Flux 0 or π in the t–J model on a chain with triangles and five sites per cell

Spin-½ electrons move on an infinite one-dimensional lattice with sites A, B, C, D and E in each cell, and the operators c are projected so that no site is doubly occupied. Each cell's bonds, with the far end's cell offset in brackets, are of four types:
  α: A–C, A–D
  β: B–C, C–E, B–D(1), E–D(1)
  γ: B–E
  δ: C–D
Coordination numbers are 2 for A, 3 for B and E, and 4 for C and D.

  H = Σ_bonds [−t T_ij + J(S_i·S_j − (1/4) n_i n_j)],

with T_ij = Σ_σ (c†_iσ c_jσ + h.c.), n_i = n_i↑ + n_i↓ and S_i the spin at i. Here t = 1 and J = 1.5. In a second model t has the opposite sign on A–D, in every cell. Which has the lower ground-state energy per site e, at n = 1/10, 1/5, 2/5, 3/5 and 4/5 electrons per site?

Bounds are rounded outwards (lower ones down, upper ones up), and a tiny safety margin can shift even round values. Gaps come from the printed numbers.

Only the product of signs around a ring matters. The mean diagonal element of the k-th power of the matrix −t_ij sums closed walks of k steps. For k = 2 to 5 it is 3.2, −3.6, 20 and −42 in the first model, and 3.2, −1.2, 20 and −14 in the second, so rings of three sites tell them apart.

Lower bounds come from Anderson's argument. In a symmetry-averaged state equivalent terms have equal means, so one cell of H − μ Σ n_i has the same mean as any cluster operator h with the same total coefficient for each type of term. That mean is at least the lowest level of h over all particle numbers. The equivalent sites are B ~ E and C ~ D. In the second model the symmetries may change signs of c, so within a type a hopping on a reversed bond counts with a minus sign. The coefficients are optimized on the sites A0 B0 C0 D0 E0, and then on A0 B0 C0 D0 E0 A1 B1 C1 D1 E1, there with T_ij and S_i·S_j allowed on further pairs, in 6 s a point. Sites are named by position, so B1 is site B of cell 1. Upper bounds are from matrix-product states of bond dimension up to 56. The gap between the two is given relative to the energy that the upper bound gains over uncorrelated sites, filled at random.

For the first model at n = 2/5, with sites numbered from 1 as listed, the coefficients on five sites, at μ = −1.36, round to
  h = −1.11 T_13 − 0.89 T_14 − 4(T_23 + T_35)/2 − T_25 − T_34 + 1.31 S_1·S_3 + 1.69 S_1·S_4 + 6(S_2·S_3 + S_3·S_5)/2 + 1.5 S_2·S_5 + 1.5 S_3·S_4 − 0.05 n_1 n_3 − 0.7 n_1 n_4 − 1.5(n_2 n_3 + n_3 n_5)/2 − 0.375 n_2 n_5 − 0.375 n_3 n_4 + 1.36 n_1 + 2.72(n_2 + n_5)/2 + 2.64 n_3 + 0.08 n_4.
With 0, 1, 2, … electrons the lowest levels are about 0.00, −2.01, −3.434, −3.417, −3.29, −0.09. The proved minimum gives e ≥ [−3.4337 − 1.36 × 2]/5 ≥ −1.2308.

For the second, the coefficients on five sites, at μ = −2.01, round to
  h = −1.21 T_13 + 0.79 T_14 − 4(T_23 + T_35)/2 − T_25 − T_34 + 2.72 S_1·S_3 + 0.28 S_1·S_4 + 6(S_2·S_3 + S_3·S_5)/2 + 1.5 S_2·S_5 + 1.5 S_3·S_4 − 1.95 n_1 n_3 + 1.2 n_1 n_4 − 1.5(n_2 n_3 + n_3 n_5)/2 − 0.375 n_2 n_5 − 0.375 n_3 n_4 + 2.01 n_1 + 4.02(n_2 + n_5)/2 + 3.4 n_3 + 0.62 n_4.
The levels are about 0.00, −1.13, −1.551, −1.538, 0.78, 3.57. The proved minimum gives e ≥ [−1.5510 − 2.01 × 2]/5 = −1.1142.

The table's other lower bounds, including all those on 10 sites, come from separate certificates that are not shown. Unless stated otherwise, what follows uses the better lower bound in each row.
n | model | lower bound, 5 sites | lower bound, 10 sites | upper bound | uncorrelated sites | gap
1/10 | first | −0.3324 | −0.3324 | −0.3257 | −0.0060 | 2.1%
1/10 | second | −0.3001 | −0.3001 | −0.2954 | −0.0060 | 1.6%
1/5 | first | −0.6647 | −0.6451 | −0.6237 | −0.0240 | 3.6%
1/5 | second | −0.6001 | −0.5863 | −0.5721 | −0.0240 | 2.6%
2/5 | first | −1.2308 | −1.1145 | −1.0848 | −0.0960 | 3.0%
2/5 | second | −1.1142 | −1.0382 | −1.0342 | −0.0960 | 0.43%
3/5 | first | −1.4262 | −1.3500 | −1.3210 | −0.2160 | 2.6%
3/5 | second | −1.4096 | −1.2511 | −1.2345 | −0.2160 | 1.6%
4/5 | first | −1.4709 | −1.3809 | −1.3719 | −0.3840 | 0.91%
4/5 | second | −1.4249 | −1.3177 | −1.3037 | −0.3840 | 1.5%

The second energy minus the first lies, at
  n = 1/10: between −0.3001 + 0.3257 = 0.0256 and −0.2954 + 0.3324 = 0.037, so the first model is lower.
  n = 1/5: between −0.5863 + 0.6237 = 0.0374 and −0.5721 + 0.6451 = 0.073, so the first model is lower.
  n = 2/5: between −1.0382 + 1.0848 = 0.0466 and −1.0342 + 1.1145 = 0.0803, so the first model is lower.
  n = 3/5: between −1.2511 + 1.3210 = 0.0699 and −1.2345 + 1.3500 = 0.1155, so the first model is lower.
  n = 4/5: between −1.3177 + 1.3719 = 0.0542 and −1.3037 + 1.3809 = 0.0772, so the first model is lower.
The 5-site bounds already decide n = 1/10 and 1/5.